Anticommutation bounds for the Kitaev model in a field on a trivalent cage of 3 triangles, 2 quadrilaterals, 3 hexagons and 1 heptagon

With Pauli matrices X, Y, Z on 14 sites, H is the sum of
3XᵢXⱼ on i–j = 1–3, 2–11, 4–5, 6–13, 7–8, 9–10, 12–14
3YᵢYⱼ on i–j = 1–2, 3–4, 5–6, 7–14, 8–9, 10–11, 12–13
ZᵢZⱼ on i–j = 1–5, 2–3, 4–9, 6–7, 8–10, 11–12, 13–14
−2Zᵢ on every site
Bound its lowest eigenvalue E₀.

Bounds, including those on the stars' eigenvalues, are rounded outwards (lower ones down, upper ones up). Percentages come from the printed bounds.

The 35 terms alone give E₀ ≥ −14×3 − 7×1 − 14×2 = −77. If strings P anticommute in pairs, (Σ cP)² = Σ c². Split H into such groups, and add up their minima:
  3X₁X₃ + 3Y₃Y₄ − 2Z₃ ≥ −√22
  3X₂X₁₁ + 3Y₁Y₂ − 2Z₂ ≥ −√22
  3X₄X₅ + 3Y₅Y₆ − 2Z₅ ≥ −√22
  3X₆X₁₃ + 3Y₁₂Y₁₃ − 2Z₁₃ ≥ −√22
  3X₇X₈ + 3Y₈Y₉ − 2Z₈ ≥ −√22
  3X₉X₁₀ + 3Y₁₀Y₁₁ − 2Z₁₀ ≥ −√22
  3X₁₂X₁₄ + 3Y₇Y₁₄ − 2Z₁₄ ≥ −√22
  the 14 terms left, one by one, ≥ −21
So E₀ ≥ −7×√22 − 7×1 − 7×2 ≥ −53.833.

Halving some terms between two groups does better:
  1.5X₁X₃ + 1.5Y₁Y₂ − 2Z₁ ≥ −√8.5
  1.5X₁X₃ + 1.5Y₃Y₄ − 2Z₃ ≥ −√8.5
  1.5X₂X₁₁ + 1.5Y₁Y₂ − 2Z₂ ≥ −√8.5
  1.5X₂X₁₁ + 1.5Y₁₀Y₁₁ − 2Z₁₁ ≥ −√8.5
  1.5X₄X₅ + 1.5Y₃Y₄ − 2Z₄ ≥ −√8.5
  1.5X₄X₅ + 1.5Y₅Y₆ − 2Z₅ ≥ −√8.5
  1.5X₆X₁₃ + 1.5Y₅Y₆ − 2Z₆ ≥ −√8.5
  1.5X₆X₁₃ + 1.5Y₁₂Y₁₃ − 2Z₁₃ ≥ −√8.5
  1.5X₇X₈ + 1.5Y₇Y₁₄ − 2Z₇ ≥ −√8.5
  1.5X₇X₈ + 1.5Y₈Y₉ − 2Z₈ ≥ −√8.5
  1.5X₉X₁₀ + 1.5Y₈Y₉ − 2Z₉ ≥ −√8.5
  1.5X₉X₁₀ + 1.5Y₁₀Y₁₁ − 2Z₁₀ ≥ −√8.5
  1.5X₁₂X₁₄ + 1.5Y₇Y₁₄ − 2Z₁₄ ≥ −√8.5
  1.5X₁₂X₁₄ + 1.5Y₁₂Y₁₃ − 2Z₁₂ ≥ −√8.5
  the 7 terms left, one by one, ≥ −7
So E₀ ≥ −14×√8.5 − 7×1 ≥ −47.817.

Or split H into stars, each with the field on a site and half of each of its bonds. Their lowest eigenvalues are at least −3.279 for {1…14}, so E₀ ≥ −45.906.

From above, take a stabilizer state with Z₂ = Z₄ = Z₇ = Z₈ = Z₁₁ = Z₁₃ = +1 and X₁X₃ = X₉X₁₀ = X₁₂X₁₄ = Y₅Y₆ = −1. The other 25 terms average 0, as each anticommutes with one of these (X₂X₁₁ with Z₂, X₄X₅ with Z₄, X₆X₁₃ with Z₁₃, X₇X₈ with Z₇, Y₁Y₂ with Z₂, Y₃Y₄ with Z₄, Y₇Y₁₄ with Z₇, Y₈Y₉ with Z₈, …). So E₀ ≤ −4×3 − 6×2 = −24.

A Lanczos vector on 16,384 states certifies E₀ ≤ −37.04147. Relative to that upper bound, the groups are 29% off, the stars 24% and the stabilizer state 35%. A moment bound minimizes ⟨H⟩ requiring only ⟨O†O⟩ ≥ 0, for O in the span of 1 and:
  the 42 single Paulis (287 moments after symmetry): E₀ ≥ −49.020, 32% off
  the 35 terms, knowing only which anticommute (Lovász): E₀ ≥ −45.903, 24% off
  the terms, with their true products (539 moments, 0.1 s): E₀ ≥ −38.563, 4.1% off

Uncertified means of each type of term:
term | Lovász | last relaxation | a ground state
XX | −0.457 | −0.582 | −0.531
YY | −0.457 | −0.582 | −0.532
ZZ | −0.762 | 0.160 | 0.323
Z | 0.762 | 0.544 | 0.607